Free energy of a spin-1 Heisenberg cluster of seven sites

Quantum spins a, b, c, d, e, f, g of size 1 have H = ΣJ S·S′ = 2 (a·b + a·e + a·f + b·c + b·f) + a·d + c·d + d·e + d·f + d·g. With ħ and Boltzmann's constant 1, bound F = −T ln Z at T = 2.

Bounds are rounded outwards (lower ones down, upper ones up), and the gaps between them come from the printed numbers.

There are 3⁷ = 2187 states. With X = S(S + 1) = 2, the means mₙ of Hⁿ over them are m₁ = 0, m₂ = ΣJ²XX′/3 = (5×4×2² + 5×2²)/3 = 100/3 and, with three triangles, abf, ade and adf, m₃ = (2/3)ΣΠ(JX) − ΣJ³XX′/6 = (2/3)(64 + 2×16) − 180/6 = 34. Exact integer traces give the next ones as 26584/9, 217630/27, 10330424/27, 46548446/27.

Adding angular momenta, 2 b·(a + c + f) ≥ −8, d·(a + c + e + f + g) ≥ −6 and 2 a·(e + f) ≥ −6, so H ≥ −20. Parallel spins give the ceiling 15.

Z/2187 is the mean over the spectrum of φ(x) = exp(−(1/2)x), whose derivatives alternate in sign. A Gauss, Radau or Lobatto rule replaces the spectrum by a few weighted nodes with the same first K moments. It fixes none, one or both of those two ends as nodes, and the others are the roots of an orthogonal polynomial. By Hermite's remainder it overestimates Z if it has a node at −20, and otherwise underestimates it.
K = 2: Radau gives (1/13) φ(−20) + (12/13) φ(5/3) ≈ 1694.3 + 0.4, so F ≥ −30.252.
   Radau gives (27/31) φ(−20/9) + (4/31) φ(15) ≈ 2.646 + 7×10⁻⁵, so F ≤ −17.326.
K = 3: Lobatto gives 0.032725 φ(−20) + 0.8795 φ(−301/400) + 0.08776 φ(15) ≈ 720.8 + 1.3 + 5×10⁻⁵, so F ≥ −28.545.
   Gauss, from the roots of 150x² − 153x − 5000, gives 0.543996 φ(−5.28598) + 0.4560 φ(6.306) ≈ 7.6460 + 0.0195, so F ≤ −19.454.
K = 4: Radau, from the roots of 87090x² − 332910x − 2496203, gives 0.010431 φ(−20) + 0.6428 φ(−3.773) + 0.3468 φ(7.596) ≈ 229.8 + 4.2 + 0.008, so F ≥ −26.292.
   Radau, from the roots of 79365x² + 285165x − 1831906, gives 0.37045 φ(−6.9258) + 0.5895 φ(3.333) + 0.04007 φ(15) ≈ 11.821 + 0.111 + 2×10⁻⁵, so F ≤ −20.339.
K = 5: Lobatto, from the roots of x² + 1.1085x − 24.952, gives 0.00443493 φ(−20) + 0.46701 φ(−5.5801) + 0.4971 φ(4.472) + 0.03146 φ(15) ≈ 97.686 + 7.604 + 0.053 + 2×10⁻⁵, so F ≥ −24.696.
   Gauss, from the roots of x³ − 2.1649x² − 86.405x + 38.165, gives 0.22533 φ(−8.5123) + 0.6136 φ(0.4379) + 0.1611 φ(10.24) ≈ 15.894 + 0.493 + 0.001, so F ≤ −20.973.
K = 6: Radau, from the roots of x³ − 5.5191x² − 73.583x + 134.30, gives 0.0018214 φ(−20) + 0.31094 φ(−7.2292) + 0.5668 φ(1.678) + 0.1204 φ(11.07) ≈ 40.12 + 11.55 + 0.24 + 0.0005, so F ≥ −23.280.
   Radau, from the roots of x³ + 4.492x² − 62.49x − 115.5, gives 0.1405 φ(−9.705) + 0.5502 φ(−1.717) + 0.2888 φ(6.930) + 0.02048 φ(15) ≈ 17.99 + 1.30 + 0.01 + 1×10⁻⁵, so F ≤ −21.300.

Twenty traces took 5 s. Gaps are relative to −T ln 2187 − F, which is 6.22 at the last row's midpoint, and some odd K are skipped.
K | F ≥ | F ≤ | gap
6 | −23.280 | −21.300 | 32%
7 | −22.358 | −21.467 | 14%
8 | −21.895 | −21.548 | 5.6%
9 | −21.698 | −21.581 | 1.9%
10 | −21.633 | −21.594 | 0.63%
12 | −21.6033 | −21.6004 | 0.047%
14 | −21.60110 | −21.60093 | 0.0027%
16 | −21.6009681 | −21.6009605 | 0.00012%
17 | −21.6009630 | −21.6009616 | 2.3×10⁻⁵%
For the lower bound at K = 6, the bond-by-bond floor −30 gives −27.818, and the floor −14.60 from a certified diagonalization gives −22.052.

The susceptibility has χT = tr M²e^(−H/T)/Z, with M = ΣSᶻ. The same rules bound that trace, on the spectrum weighted by M², and it is divided by the opposite bound on Z. The mean of M² over all states is ΣX/3 = 14/3, that of M²H is (2/9)ΣJXX′ = 40/3, and higher powers of H give 5564/27, 13940/9, 1893644/81, 59048300/243. With K = 12:
T | F ≥ | F ≤ | χT ≥ | χT ≤
8 | −63.493 | −63.492 | 3.359 | 3.360
4 | −34.425 | −34.424 | 2.584 | 2.585
2 | −21.604 | −21.600 | 1.793 | 1.801
1 | −17.30 | −16.78 | 0.72 | 2.78
1/2 | −18.33 | −15.00 | 0.0009 | no useful bound